A Delsarte–Yudin test of a cyclic code of length 21 and dimension 9 over GF(2) as a ground state of 1/r² on S²⁰

N = 512 classical particles lie on the unit sphere in ℝ²¹, and r is the chord between two. The energy E sums 1/r² over all 130816 pairs, and E₀ is its minimum. The candidate is the sequences of length 21 over GF(2) that obey the linear recurrence with characteristic polynomial z⁹ + z⁸ + z⁷ + z⁵ + z⁴ + z + 1, with each symbol replaced by ±1 and the whole vector normalized.

Bounds are rounded outwards (lower ones down, upper ones up). Unlike other decimals, differences from a bound (also as percentages) use its printed value.

Words that differ in w places have the inner product 1 − (2/21)w. The code is linear, and listing it gives each word's partners as 210 at w = 8, 280 at w = 12, 21 at w = 16.

With t = x·y = 1 − r²/2, a pair has f(t) = 1/(2 − 2t). The zonal polynomials of S²⁰ are P₁ = t, P₂ = (21t² − 1)/20, P₃ = (23t³ − 3t)/20, P₄ = (575t⁴ − 138t² + 3)/440, P₅ = (135t⁵ − 50t³ + 3t)/88, P₆ = (1305t⁶ − 675t⁴ + 75t² − 1)/704, … Decimals are calculated from unrounded values, and then rounded.
t | partners n | f | P₂ | P₃ | P₄ | P₅
−11/21 | 21 | 21/64 | 5/21 | −803/9261 | 40955/2139291 | 1501/453789
−1/7 | 280 | 7/16 | −1/35 | 31/1715 | 127/132055 | −611/184877
5/21 | 210 | 21/32 | 1/105 | −187/9261 | −0.0067620 | 8095/4991679
So E/N = ½ Σ n f = 17101/128. The candidate's structure factors S_k = 1 + Σ n P_k are S₁ = 0, S₂ = 0, S₃ = 0, S₄ = 25600/101871, S₅ = 12800/26411, S₆ = 621568/453789, so it's a 3-design. Any configuration's S_k are sums of squares, and for h = Σ c_k P_k,
2E/N = 512c₀ − h(1) + Σ n (f − h) + Σ_(k≥1) c_k S_k.
A bound needs h ≤ f and c₁, c₂, … ≥ 0.

Interpolating f at its own −11/21, −11/21, −1/7, −1/7, 5/21, 5/21 gives Newton coefficients 21/64, 441/2048, 3087/16384, 21609/131072, 0.21638346, 0.28400329, and h = 0.52706197 + 0.57585339 P₁ + 0.59807911 P₂ + 0.55402528 P₃ + 0.40360219 P₄ + 0.18512807 P₅. It proves E₀/N ≥ 133.5059, and misses the candidate by (c₄S₄ + c₅S₅)/2 ≈ 0.096.

In an ideal 5-design, the 511 partners would have Σt = −1, Σt² = 491/21, Σt³ = −1, Σt⁴ = 351/161, Σt⁵ = −1. Gauss quadrature puts them at the roots of 598t³ + 483t² − 36t − 21, that is at −0.8292, −0.1953, 0.2168, with weights 2.66, 264.53, 243.81. Let h touch f nearby. The divided differences of f at −4/5, −4/5, −1/5, −1/5, 1/5, 1/5 are
order 0: 5/18, 5/18, 5/12, 5/12, 5/8, 5/8
order 1: 25/162, 25/108, 25/72, 25/48, 25/32
order 2: 125/972, 125/648, 125/288, 125/192
order 3: 625/5832, 625/2592, 625/1152
order 4: 3125/23328, 3125/10368
order 5: 15625/93312
Newton's products expand as
t + 4/5 = 4/5 + P₁
(t + 4/5)² = 361/525 + (8/5) P₁ + (20/21) P₂
(t + 4/5)²(t + 1/5) = 187/875 + (627/575) P₁ + (12/7) P₂ + (20/23) P₃
(t + 4/5)²(t + 1/5)² = 9526/100625 + (334/575) P₁ + (52/35) P₂ + (40/23) P₃ + (88/115) P₄
(t + 4/5)²(t + 1/5)²(t − 1/5) = 13172/1509375 + (1548/14375) P₁ + (244/525) P₂ + (3484/3105) P₃ + (792/575) P₄ + (88/135) P₅
So h = 0.52670912 + (307325/536544) P₁ + (285625/489888) P₂ + 0.51404952 P₃ + (89375/268272) P₄ + (34375/314928) P₅. The slack f − h = (15625/93312)(t + 4/5)²(t + 1/5)²(t − 1/5)²/(1 − t) is nonnegative on [−1, 1). Hence E₀/N ≥ (512c₀ − h(1))/2 ≈ (512 × 0.52670912 − 95/36)/2, and
133.5180 ≤ E₀/N ≤ 133.6016.

These bounds differ by 0.0836, which is 6.7% of the 1.25 saved over random positions. Of the slack, 5.8% comes from t = −11/21, 4.1% from t = −1/7, 8.3% from t = 5/21, 50.1% from S₄ and 31.7% from S₅.

Lower degrees give 127.5 (degree 1, contacts at −0.002), 130.5 (degree 2, contacts at −1, 0.044), 133.36 (degree 3, contacts at −0.235, 0.194) and 133.504 (degree 4, contacts at −1, −0.204, 0.213).